Whole electrons as constraints: triplet PO⁻ as its bond stretches, (8e, 6o)

The bond length is set to r = 1.57, 3.1, 3.9 and 5 Å. At each point H is the Coulomb Hamiltonian of 8 electrons in the 6 active orbitals of a ³A₂ CASSCF/cc-pVTZ solution, with 8 inner orbitals (6 a₁, 1 b₁, 1 b₂) kept full. This finite model is defined by its integrals in double precision, and its lower bounds say nothing about the continuum.

The active orbitals are rotated to diagonalize their Löwdin population on one side of the bond, A (O), assigned to A if that exceeds ½, and made natural within each side. At 5 Å, A has orbitals 1, 2 and 3 of these (C2v labels):
1 (b₁): O 2pπ
2 (a₁): O 2pσ
3 (b₂): O 2pπ
4 (b₂): P 3pπ
5 (b₁): P 3pπ
6 (a₁): P 3pσ

E(r) is H's lowest triplet eigenvalue, in millihartree (mEh) from −415.665 hartree, and the stretching energy is E(5 Å) − E(1.57 Å). Do the density-matrix lower bounds share out fractions of an electron, and what does it buy to forbid that?

Energy bounds are rounded outwards (lower ones down, upper ones up). The gaps and percentages that follow come from the printed numbers.

⟨H⟩ is linear in the one- and two-electron density matrices (the moments), so its minimum under conditions that every state obeys is a lower bound, here certified in interval arithmetic. The minimizing moments are called the optimum. With annihilators a, occupations n = a†a and their total N, ⟨B†B⟩ ≥ 0 for any linear combination B of monomials aa (D), a†a† (Q) or a†a (G). For aaa (T1) or a†aa (T2), the three-electron terms cancel in ⟨B†B + BB†⟩ ≥ 0. With S_z = S = 1, the sum rules are ⟨X(N↑ − 5)⟩ = ⟨X(N↓ − 3)⟩ = ⟨XS₊⟩ = 0 for X = 1 or a†a.

A count K, meaning a sum of occupations with integer coefficients, has integer eigenvalues, so ⟨(K − j)(K − j − 1)⟩ ≥ 0 for every whole j. This cut is linear in the moments. It says that if ⟨K⟩ has the fractional part f, then K's variance is at least f(1 − f), where G only asks for 0.

Full CI gives a numerically exact trial state Ψ, and a stretching energy of 173.2 mEh. Each lower bound below is followed by its gap to the trial energy, as a share of that. N_A counts the active electrons on A, and is listed by its mean and variance (rounded and uncertified). A ! marks a variance that no state could have.
r | E ≤ | N_A in Ψ | E ≥ by DQG | its N_A | E ≥ by DQG+T1+T2 | its N_A
1.57 Å | 0.220 | 4.779, 0.526 | −0.806 (0.59%) | 4.775, 0.517 | 0.102 (0.068%) | 4.779, 0.524
3.1 Å | 167.194 | 4.071, 0.073 | 147.98 (11%) | 4.268, 0.041 ! | 153.14 (8.1%) | 4.258, 0.036 !
3.9 Å | 172.090 | 4.007, 0.007 | 145.9 (15%) | 4.269, 0.004 ! | 148.1 (14%) | 4.271, 0.004 !
5 Å | 173.420 | 4.000, 0.000 | 141.0 (19%) | 4.285, 0.000 ! | 142.7 (18%) | 4.290, 0.000 !
So at 5 Å, DQG and DQG+T1+T2 share the charge between the sides as no state or mixture of states could.

At 5 Å, Ψ has the leading weights |211211⟩ 0.9997, |221210⟩ 0.0003 (digits are occupations), and the mean occupations 2.00, 1.00, 1.00, 2.00, 1.00, 1.00. The DQG optimum has 2.00, 1.14, 1.14, 1.59, 1.06, 1.06. A search over coefficients 0 and ±1 now adds, at first one at a time, cuts that are violated by over 0.001 (n with no arrow counts both spins). Each line describes the optimum under the cuts above it, only the first few are shown, and a sum marked ≈ was taken before rounding. From DQG, each line's cut is the best of up to six tried, except an opening one for N_A.

From DQG, where E ≥ 141.0:
K = N_A = n₁ + n₂ + n₃ has the mean 2.000 + 1.142 + 1.143 ≈ 4.285 and, from its terms' variances and covariances, the variance 0.000 + 0.122 + 0.123 + 2(0.000 + 0.000 − 0.122) ≈ 0.000, below 0.285×0.715 = 0.204 (in Ψ, 4.000 and 0.000). Imposing ⟨(K − 4)(K − 5)⟩ ≥ 0 gives E ≥ 173.406, with 99.96% of the gap closed.

From DQG+T1+T2, where E ≥ 142.7:
K = N_A = n₁ + n₂ + n₃ has the mean 4.290 and the variance 0.000, below 0.290×0.710 = 0.206 (in Ψ, 4.000 and 0.000). Imposing ⟨(K − 4)(K − 5)⟩ ≥ 0 gives E ≥ 173.410, with 99.97% of the gap closed.

At 3.1 Å, the orbitals are 1 [O 2pπ, b₁], 2 [O 2pσ, a₁], 3 [O 2pπ, b₂], 4 [P 3pπ, b₂], 5 [P 3pπ, b₁] and 6 [P 3pσ, a₁], with the first 3 on A. Ψ has the leading weights |211211⟩ 0.913, |221210⟩ 0.067, |212111⟩ 0.0062, |112121⟩ 0.0048, and the mean occupations 1.99, 1.07, 1.01, 1.99, 1.01, 0.94. The DQG optimum has 1.98, 1.16, 1.13, 1.63, 1.09, 1.02.

From DQG, where E ≥ 147.98:
K = N_A = n₁ + n₂ + n₃ has the mean 1.979 + 1.156 + 1.133 ≈ 4.268 and, from its terms' variances and covariances, the variance 0.022 + 0.136 + 0.116 + 2(−0.005 − 0.015 − 0.097) ≈ 0.041, below 0.268×0.732 = 0.196 (in Ψ, 4.071 and 0.073). Imposing ⟨(K − 4)(K − 5)⟩ ≥ 0 gives E ≥ 163.27, with 80% of the gap closed.
K = n₄ + n₅ + n₆↑ has the mean 3.498 and the variance 0.228, below 0.498×0.502 = 0.250 (in Ψ, 3.571 and 0.251). Imposing ⟨(K − 3)(K − 4)⟩ ≥ 0 gives E ≥ 163.39, with 80% of the gap closed so far.
K = n₂ + n₄↑ + n₆ has the mean 3.062 and the variance 0.028, below 0.062×0.938 = 0.058 (in Ψ, 3.000 and 0.002). Imposing ⟨(K − 3)(K − 4)⟩ ≥ 0 gives E ≥ 163.48, with 81% of the gap closed so far.

From DQG+T1+T2, where E ≥ 153.14:
K = N_A = n₁ + n₂ + n₃ has the mean 4.258 and the variance 0.036, below 0.258×0.742 = 0.191 (in Ψ, 4.071 and 0.073). Imposing ⟨(K − 4)(K − 5)⟩ ≥ 0 gives E ≥ 165.284, with 86% of the gap closed.
K = n₁↓ + n₄ + n₅ has the mean 3.9157 and the variance 0.0727, below 0.9157×0.0843 = 0.0772 (in Ψ, 3.9859 and 0.0150). Imposing ⟨(K − 3)(K − 4)⟩ ≥ 0 gains next to nothing.

The lower bounds after up to 13 such cuts each (at most 12 a round), with the share of each gap that the cut for N_A alone closes, and that all of them close (– if the search found none violated by over 0.001, or there was no gap):
r | DQG and cuts | N_A alone | all cuts | DQG+T1+T2 and cuts | N_A alone | all cuts
1.57 Å | −0.806 (0.59%) | – | – | 0.102 (0.068%) | – | –
3.1 Å | 163.49 (2.1%) | 80% (E ≥ 163.27) | 81% | 165.289 (1.1%) | 86% (E ≥ 165.284) | 86%
3.9 Å | 171.759 (0.19%) | 99% (E ≥ 171.704) | 99% | 171.866 (0.13%) | 99% (E ≥ 171.838) | 99.1%
5 Å | 173.406 (0.0081%) | 99.96% (E ≥ 173.406) | 99.96% | 173.410 (0.0058%) | 99.97% (E ≥ 173.410) | 99.97%

At 5 Å, DQG with cuts (0.3 s, the whole search included) is tighter than DQG+T1+T2 without (0.8 s). In this orbital space the stretching energy is at least 141.0 − 0.220 = 140.78 mEh by DQG, and at least 173.410 − 0.220 = 173.19 by DQG+T1+T2 and cuts.